The order of the levels of a sum of two powers

In the continuum in three dimensions, H = −∇² + V(r) (ħ = 1, mass ½), with V(r) = r^(3/2) + √r. A level's label starts with its number of radial nodes plus one. In what order do the lowest levels come, and how short a proof does each step have?

Bounds are rounded outwards (lower ones down, upper ones up), and each staircase's heights away from the curve that it bounds, sometimes with an extra margin. Gaps between levels come from the printed numbers.

At a fixed energy ε, the reduced radial function obeys w″ = Qw, with Q = ℓ(ℓ + 1)/r² + (V − ε). By Sturm's theorem its zeros count the sector's levels below ε, and raising Q can only remove zeros. So a staircase above Q can prove that one level is below ε, and a staircase below Q that the next is above. The table lists consecutive levels from a validated integration, with the running number of states, not counting spin. It then gives the uncertified kinetic energy, the gap to the next level, between the middles of their intervals and relative to the lower one's kinetic energy, a separating ε, and the fewest steps found for the two staircases, with at most 60 each and round radii.

level | E between | states | ⟨T⟩ | gap | ε | steps
1s | 3.792 and 3.793 | 1 | 1.32 | 133% | 4.7 | 5 + 2
1p | 5.541 and 5.542 | 4 | 2.01 | 70% | 6.2 | 9 + 6
2s | 6.954 and 6.955 | 5 | 2.59 | 7.3% | 7.05 | 51 + 39
1d | 7.143 and 7.144 | 10 | 2.65 | 50% | 7.8 | 9 + 8
2p | 8.461 and 8.462 | 13 | 3.20 | 6.1% | – | none found
1f | 8.656 and 8.657 | 20 | 3.27 | 34% | 9.2 | 10 + 10
3s | 9.782 and 9.783 | 21 | 3.75 | 3.5% | – | none found
2d | 9.913 and 9.914 | 26 | 3.79 | 5.1% | – | none found
1g | 10.106 and 10.107 | 35 | 3.86 | – | – | –

Three of these pairs of staircases are written out below. On a step of height ±k², let a be k times its length. Then y = w′/w becomes k(y + k tanh a)/(k + y tanh a) for +k², and k(y − k tan a)/(k + y tan a) for −k². w starts at zero, and the last step adds a zero if it's entered with y < −k. A wall is an infinitely high step, which starts w at zero or ends the count. Each row gives the radius where a step ends, its height (proved in interval arithmetic), a, the new y and the zeros so far. The proof itself uses unrounded a and y.

For 1p < 6.2, Q = 2/r² − 6.2 + √r + r^(3/2), and a staircase above Q must give at least one zero:
r | height | a | y | zeros
0.34 | wall | – | ∞ | 0
0.63 | 11.89 | 1.000 | 4.528 | 0
0.92 | 0.14 | 0.1085 | 1.979 | 0
1.7 | −1.98 | 1.098 | −0.2051 | 0
2 | −1.45 | 0.3612 | −0.7055 | 0
2.35 | −0.7 | 0.2928 | −1.284 | 0
2.85 | 0.55 | 0.3708 | −2.647 | 0
4.1 | 4.25 | 2.577 | 2.262 | 1
∞ | wall | – | – | 1

For 2s > 6.2, Q = −6.2 + √r + r^(3/2), and a staircase below Q must give at most one zero:
r | height | a | y | zeros
0.5 | −6.21 | 1.246 | 0.8391 | 0
1.7 | −5.14 | 2.721 | 2.223 | 1
2.15 | −2.68 | 0.7367 | 0.3306 | 1
2.6 | −1.59 | 0.5674 | −0.4053 | 1
3.2 | −0.4 | 0.3795 | −0.8832 | 1
∞ | 1.31 | – | k ≈ 1.145 | 1

For 1d < 7.8, Q = 6/r² − 7.8 + √r + r^(3/2), and a staircase above Q must give at least one zero:
r | height | a | y | zeros
0.56 | wall | – | ∞ | 0
0.89 | 12.51 | 1.167 | 4.296 | 0
1.15 | 1.56 | 0.3247 | 2.255 | 0
1.4 | −0.95 | 0.2437 | 1.278 | 0
2.15 | −1.88 | 1.028 | −0.3917 | 0
2.55 | −1.2 | 0.4382 | −1.087 | 0
3.1 | 0.05 | 0.1230 | −2.616 | 0
4.4 | 3.84 | 2.547 | 2.134 | 1
∞ | wall | – | – | 1

For 2p > 7.8, Q = 2/r² − 7.8 + √r + r^(3/2), and a staircase below Q must give at most one zero:
r | height | a | y | zeros
0.41 | 5 | 0.9168 | 3.087 | 0
0.68 | −2.09 | 0.3903 | 1.327 | 0
2.15 | −4.01 | 2.944 | 1.993 | 1
2.5 | −2.75 | 0.5804 | 0.5064 | 1
2.85 | −1.95 | 0.4887 | −0.1980 | 1
3.2 | −1.06 | 0.3603 | −0.6317 | 1
3.7 | −0.1 | 0.1581 | −1.001 | 1
∞ | 1.38 | – | k ≈ 1.175 | 1

For 1f < 9.2, Q = 12/r² − 9.2 + √r + r^(3/2), and a staircase above Q must give at least one zero:
r | height | a | y | zeros
0.82 | wall | – | ∞ | 0
1.2 | 10.3 | 1.220 | 3.823 | 0
1.5 | 1.55 | 0.3735 | 2.036 | 0
1.8 | −0.8 | 0.2683 | 1.101 | 0
2.5 | −1.73 | 0.9207 | −0.2994 | 0
2.8 | −1.31 | 0.3434 | −0.7818 | 0
3.1 | −0.73 | 0.2563 | −1.323 | 0
3.6 | 0.46 | 0.3391 | −3.036 | 0
4.8 | 4.03 | 2.409 | 2.173 | 1
∞ | wall | – | – | 1

For 3s > 9.2, Q = −9.2 + √r + r^(3/2), and a staircase below Q must give at most two zeros:
r | height | a | y | zeros
0.38 | −9.21 | 1.153 | 1.346 | 0
1.3 | −8.35 | 2.658 | 3.788 | 1
1.7 | −6.58 | 1.026 | −0.1296 | 1
2.6 | −5.68 | 2.145 | 3.279 | 2
2.95 | −3.4 | 0.6454 | 0.8084 | 2
3.3 | −2.42 | 0.5445 | −0.1016 | 2
3.6 | −1.39 | 0.3537 | −0.5545 | 2
4 | −0.48 | 0.2771 | −0.9731 | 2
4.6 | 0.79 | 0.5333 | −1.158 | 2
∞ | 2.81 | – | k ≈ 1.676 | 2